Two-sided bounds on the three lowest D° levels of charges −1, −1/2, +4 with masses 1, 3, ∞

Particles 1, 2 and 3 have charges −1, −1/2, +4 and masses 1, 3, ∞, and move in continuous space. With ħ = 1,
H = p₁²/2 + p₂²/6 − 4/r₁ − 2/r₂ + 0.5/r₁₂,
where r₁ and r₂ are measured from particle 3.
The D° sector has L = 2 and odd parity. It has no s orbitals, so its continuum starts at E∞ = −2, the 2p energy of the pair (1, 3). Enclose its lowest levels E₁ ≤ E₂ ≤ E₃, relative to the binding energies Bₖ = E∞ − Eₖ.

Bounds and the final ranges are rounded outwards (lower ends down, upper ends up). Gaps, shortfalls and percentages in the text come from the printed numbers, unless stated otherwise.

Dropping the repulsion. Removing the positive term 0.5/r₁₂ lowers every level and leaves the hydrogenic energies −8/n₁² − 6/n₂², of which those with both particles above 2p lie in the continuum. So E₁ ≥ −2.6667 (2p3d), E₂ ≥ −2.3889 (3d2p), E₃ ≥ −2.3750 (2p4d) and E₄ ≥ −2.2400 (2p5d). Particle 1's orbital is named first, and the two are coupled to L = 2. The radial functions begin 2p ∝ r₁ exp(−2r₁), 3d ∝ r₁² exp(−(4/3)r₁), 3d ∝ r₂² exp(−2r₂), 2p ∝ r₂ exp(−3r₂), 4d ∝ r₂²(1 − 0.5r₂) exp(−1.5r₂) and 5d ∝ r₂²(1 − 0.8r₂ + 0.137r₂²) exp(−1.2r₂).

Bazley's projection. Part of the repulsion can be put back: summed over the lowest j of these states, Cauchy–Schwarz gives 1/r₁₂ ≥ Σ |m⟩(D⁻¹)ₘₙ⟨n| with Dₘₙ = ⟨m|r₁₂|n⟩. For 2p3d, 3d2p, 2p4d and 2p5d,
D ≈ [2.18, −0.0828, −0.477, −0.174; −0.0828, 2.77, −0.0342, −0.0203; −0.477, −0.0342, 3.75, −0.962; −0.174, −0.0203, −0.962, 5.92],
0.5D⁻¹ ≈ [0.238, 0.00762, 0.0335, 0.0125; 0.00762, 0.181, 0.00296, 0.00132; 0.0335, 0.00296, 0.144, 0.0244; 0.0125, 0.00132, 0.0244, 0.0888],
whose diagonal keeps 89%, 86%, 89% and 83% of their mean repulsions 0.266, 0.210, 0.162 and 0.107. Adding such a matrix, unrounded, to the j energies and diagonalizing gives the bounds below, for some of the j tried. States left out keep their energies, and are named in brackets where they set a bound.
j | up to | E₁ ≥ | E₂ ≥ | E₃ ≥ | E₄ ≥
1 | 2p3d | −2.4372 | −2.3889 (3d2p) | −2.3750 (2p4d) | −2.2400 (2p5d)
2 | 3d2p | −2.4371 | −2.3750 (2p4d) | −2.2400 (2p5d) | −2.2079
3 | 2p4d | −2.4351 | −2.2400 (2p5d) | −2.2339 | −2.2073
4 | 2p5d | −2.4346 | −2.2344 | −2.2074 | −2.1667 (2p6d)
5 | 2p6d | −2.4343 | −2.2341 | −2.2074 | −2.1462
14 | 2p15d | −2.4340 | −2.2336 | −2.2074 | −2.1459

Temple and Lehmann. Take the bound on E₄ as ρ = −2.1459. No level lies between E₃ and ρ, so (H − E₃)(H + 2.1459) ≥ 0. Any ψ with ⟨H⟩ < −2.1459 and variance σ² then gives E₃ ≥ ⟨H⟩ − σ²/(−2.1459 − ⟨H⟩). Temple's bound uses the third Rayleigh–Ritz function, and Lehmann's the function that maximizes the right-hand side, among
ψ = [Aw₂P(Ω) + Aw₁P(Ω − 2)] exp(−2r₁ − 1.5r₂) + [Aw₁P(Ω − 1) + Aw₂P(Ω − 2)] exp(−1.2r₁ − 3r₂) + [Aw₂P(Ω − 2) + Aw₁P(Ω − 3)] exp(−2.3r₁ − 2.3r₂),
where wⱼ = xⱼ + iyⱼ, A = w₁z₂ − z₁w₂, and each P(n) is any polynomial of degree n in r₁, r₂, r₁₂ (absent for n < 0). For φ = Aw₂ exp(−2r₁ − 1.5r₂), with θᵢ the angle at particle i,
Hφ/φ ≈ −2.375 − 0.5/r₂ + 0.5/r₁₂,
[H, r₁₂]φ/φ ≈ −3/r₁₂ + 2 cos θ₁ + 0.5 cos θ₂ + (1/3)w₁/(w₂r₁₂),
so a factor 1 + 0.1875r₁₂ cancels φ's pole at r₁₂ = 0. The table gives the Ritz upper bound, that function's variance, the two lower bounds, and the gap from Lehmann to Ritz.
Ω | terms | Ritz | σ² | Temple | Lehmann | gap/B₃ | seconds
1 | 5 | −2.1858 | 0.00383 | −2.282 | −2.235 | 0.26 | 0.03
2 | 17 | −2.1891 | 5.22e-4 | −2.202 | −2.1979 | 0.046 | 0.08
3 | 43 | −2.18941 | 8.97e-5 | −2.1915 | −2.19041 | 0.0053 | 0.2
4 | 89 | −2.1894439 | 9.43e-6 | −2.18967 | −2.18957 | 6.7e-4 | 0.5
5 | 161 | −2.1894455 | 1.08e-6 | −2.189471 | −2.189463 | 9.2e-5 | 1
6 | 265 | −2.1894456 | 1.44e-7 | −2.1894490 | −2.1894481 | 1.3e-5 | 4
Interval arithmetic certifies −2.1894481 ≤ E₃ ≤ −2.1894456, and the upper bound gives the scale B₃ ≈ 0.1894.

A certificate of 10 terms:
ψ = (r₂² − 0.3r₂³) Aw₂ exp(−2r₁ − 1.5r₂) + (28 − 2.3r₁ + 2.4r₁₂ − 0.64r₁r₂ + 0.35r₁² + 0.65r₂r₁₂ − 0.27r₁₂²) Aw₁ exp(−1.2r₁ − 3r₂) + (0.72r₁₂) Aw₂ exp(−2.3r₁ − 2.3r₂)
has ⟨H⟩ ≈ −2.18940 and σ² ≈ 1.09e-4. Subtracting 1.09e-4/0.0435 gives E₃ ≥ −2.1920, which is 0.013 B₃ short of the upper bound. Refitting without each term in turn, with unrounded coefficients, multiplies the shortfall by 2.5, 2.2, 37, 3.5, 5.6, 1.7, 2.8, 1.8, 3.5, 1.3.

Lehmann's bound on E₃ at Ω = 4, with other proved values of ρ, each rounded down, and its shortfall from the upper bound −2.1894456:
level that ρ bounds, and how | ρ | E₃ ≥ | shortfall/B₃
E₄, Bazley, j = 4 | −2.1667 | −2.18969 | 0.0013
E₄, as above | −2.1459 | −2.18957 | 6.6e-4
Lehmann's method can also skip a level. Bazley gives E₅ ≥ −2.1, and if (H − E)(H + 2.1) is negative on a two-dimensional space, then two levels lie in between, so E₃ > E. At Ω = 4 that gives E₃ ≥ −2.18951, and cuts the shortfall from 6.6e-4 to 3.4e-4 B₃.
Taking E∞ for ρ, as if no level lay between, would return −2.132, which exceeds the upper bound and is false.

Level 2. The lower bound on E₃, rounded down, now serves as ρ = −2.1895, with
ψ = [Aw₂P(Ω) + Aw₁P(Ω − 2)] exp(−2r₁ − 1.5r₂) + [Aw₁P(Ω − 1) + Aw₂P(Ω − 2)] exp(−1.1r₁ − 3r₂) + [Aw₂P(Ω − 2) + Aw₁P(Ω − 3)] exp(−2.3r₁ − 2.3r₂). Its first term has Hφ/φ ≈ −2.375 − 0.5/r₂ + 0.5/r₁₂.
Ω | terms | Ritz | σ² | Temple | Lehmann | gap/B₂ | seconds
1 | 5 | −2.2064 | 0.00866 | −2.72 | −2.43 | 0.98 | 0.02
2 | 17 | −2.2257 | 0.00231 | −2.290 | −2.249 | 0.10 | 0.06
3 | 43 | −2.22729 | 1.08e-4 | −2.2302 | −2.22814 | 0.0037 | 0.2
4 | 89 | −2.227335 | 4.98e-6 | −2.22747 | −2.227405 | 3.1e-4 | 0.5
5 | 161 | −2.22733676 | 3.40e-7 | −2.2273458 | −2.2273433 | 2.9e-5 | 1
6 | 265 | −2.22733679 | 4.55e-8 | −2.2273380 | −2.22733767 | 3.9e-6 | 4
At Ω = 2, by the unrounded values, Lehmann gives up about 0.0033 in ⟨H⟩ to cut σ² from 0.00231 to 8.48e-4. So −2.22733767 ≤ E₂ ≤ −2.22733679, and the upper bound gives the scale B₂ ≈ 0.2273.

A certificate of 9 terms:
ψ = (1 − 0.48r₂ + 0.12r₂² + 0.021r₁r₁₂ − 0.0044r₁₂² − 0.042r₂³ + 0.0016r₁r₂² − 0.0062r₁r₂r₁₂) Aw₂ exp(−2r₁ − 1.5r₂) + (0.18r₁₂) Aw₂ exp(−2.3r₁ − 2.3r₂)
has ⟨H⟩ ≈ −2.22639 and σ² ≈ 3.81e-4. Subtracting 3.81e-4/0.03689 gives E₂ ≥ −2.2368, which is 0.042 B₂ short of the upper bound. Refitted without each term in turn, the shortfall grows by factors of 11, 3.6, 1.6, 2.9, 1.6, 4.2, 1.1, 1.5, 4.2. With so few terms the bound is still weaker than Bazley's −2.2336.

Where the slack in E₂ is. By quadrature, each range of the larger distance holds these shares of the Ritz function's probability and variance:
max(r₁, r₂) | probability at Ω = 4 | σ² at Ω = 2 | σ² at Ω = 4
below 0.5 | < 0.1% | 3.0% | 7.8%
0.5 to 2 | 12.2% | 55.2% | 55.7%
2 to 5 | 55.3% | 33.8% | 21.9%
5 to 10 | 32.4% | 8.0% | 13.4%
above 10 | 0.1% | < 0.1% | 1.2%

Level 1. The lower bound on E₂, rounded down, now serves as ρ = −2.228, with
ψ = [Aw₂P(Ω) + Aw₁P(Ω − 2)] exp(−2r₁ − 2r₂) + [Aw₁P(Ω − 1) + Aw₂P(Ω − 2)] exp(−1.5r₁ − 3r₂) + [Aw₂P(Ω − 2) + Aw₁P(Ω − 3)] exp(−3r₁ − 3r₂). Its first term has Hφ/φ ≈ −8/3 + 0.5/r₁₂.
Ω | terms | Ritz | σ² | Temple | Lehmann | gap/B₁ | seconds
0 | 1 | −2.400 | 0.0147 | −2.486 | −2.486 | 0.21 | 0.02
1 | 5 | −2.4158 | 0.00201 | −2.427 | −2.4236 | 0.019 | 0.02
2 | 17 | −2.41739 | 1.33e-4 | −2.41810 | −2.41773 | 8.1e-4 | 0.1
3 | 43 | −2.417434 | 1.54e-5 | −2.417516 | −2.417480 | 1.1e-4 | 0.3
4 | 89 | −2.41743684 | 1.51e-6 | −2.4174449 | −2.4174429 | 1.5e-5 | 0.6
5 | 161 | −2.41743694 | 1.92e-7 | −2.4174380 | −2.41743773 | 1.9e-6 | 2
6 | 265 | −2.417436953 | 2.42e-8 | −2.41743709 | −2.417437052 | 2.4e-7 | 5
So −2.417437052 ≤ E₁ ≤ −2.417436953, and the upper bound gives the scale B₁ ≈ 0.4174.

A certificate of 8 terms:
ψ = (1 + 0.14r₁₂ + 0.12r₂² − 0.036r₁r₂ + 0.035r₁r₁₂ − 0.024r₁₂² + 0.0015r₁₂³) Aw₂ exp(−2r₁ − 2r₂) + (−0.063) Aw₁ exp(−1.5r₁ − 3r₂)
has ⟨H⟩ ≈ −2.417358 and σ² ≈ 7.86e-5. Subtracting 7.86e-5/0.189358 gives E₁ ≥ −2.41778, which is 8.2e-4 B₁ short of the upper bound. Refitted without each term in turn, the shortfall grows by factors of 170, 12, 30, 7.8, 8.8, 2.4, 1.2, 2.5.

Uncertified moments of three trial functions for E₁, where a cusp is the mean logarithmic slope of ψ/A at contact:
function | Ritz, Ω = 2 | Lehmann, Ω = 2 | Ritz, Ω = 6
⟨r₁⟩ | 1.280 | 1.282 | 1.280
⟨r₂⟩ | 2.062 | 2.030 | 2.067
⟨r₁₂⟩ | 2.495 | 2.470 | 2.500
⟨1/r₁₂⟩ | 0.4632 | 0.4673 | 0.4628
cusp in r₁ (Kato's value: −2) | −1.993 | −1.998 | −2.000

Bazley's slack. At j = 14, with an eigenvector of about 0.985 2p3d − 0.17 2p4d − 0.036 2p5d − 0.031 3d2p + …, the bound E₁ ≥ −2.4340 falls short of the best upper bound by 0.040 B₁. By the unrounded bounds, adding the single state 3p3d recovers 14% of the shortfall, 3d3p 2.8%, 3p4d 0.36%, 3d4p 0.0066%, 3d4f 9.6% and 4p3d 1.2%. These gains needn't add, and these states together recover 28%.

What follows. Far out, particle 2 feels −1.5/r and has reduced mass 3, so B = 3.375/ν² defines an effective quantum number ν. Particle 1 doesn't stay in its 2p orbital, of mean radius 1.25, in E₃ (⟨r₁⟩ ≈ 2.91), so ν isn't given there. The last 3 columns show how far each lower bound falls short of the best upper one, divided by that level's scale.
k | Bₖ | ν | no repulsion | Bazley | Lehmann
1 | 0.417436953 to 0.417437052 | 2.843 to 2.844 | 0.60 | 0.040 | 2.4e-7
2 | 0.22733679 to 0.22733767 | 3.853 to 3.854 | 0.71 | 0.028 | 3.9e-6
3 | 0.1894456 to 0.1894481 | – | 0.98 | 0.095 | 1.3e-5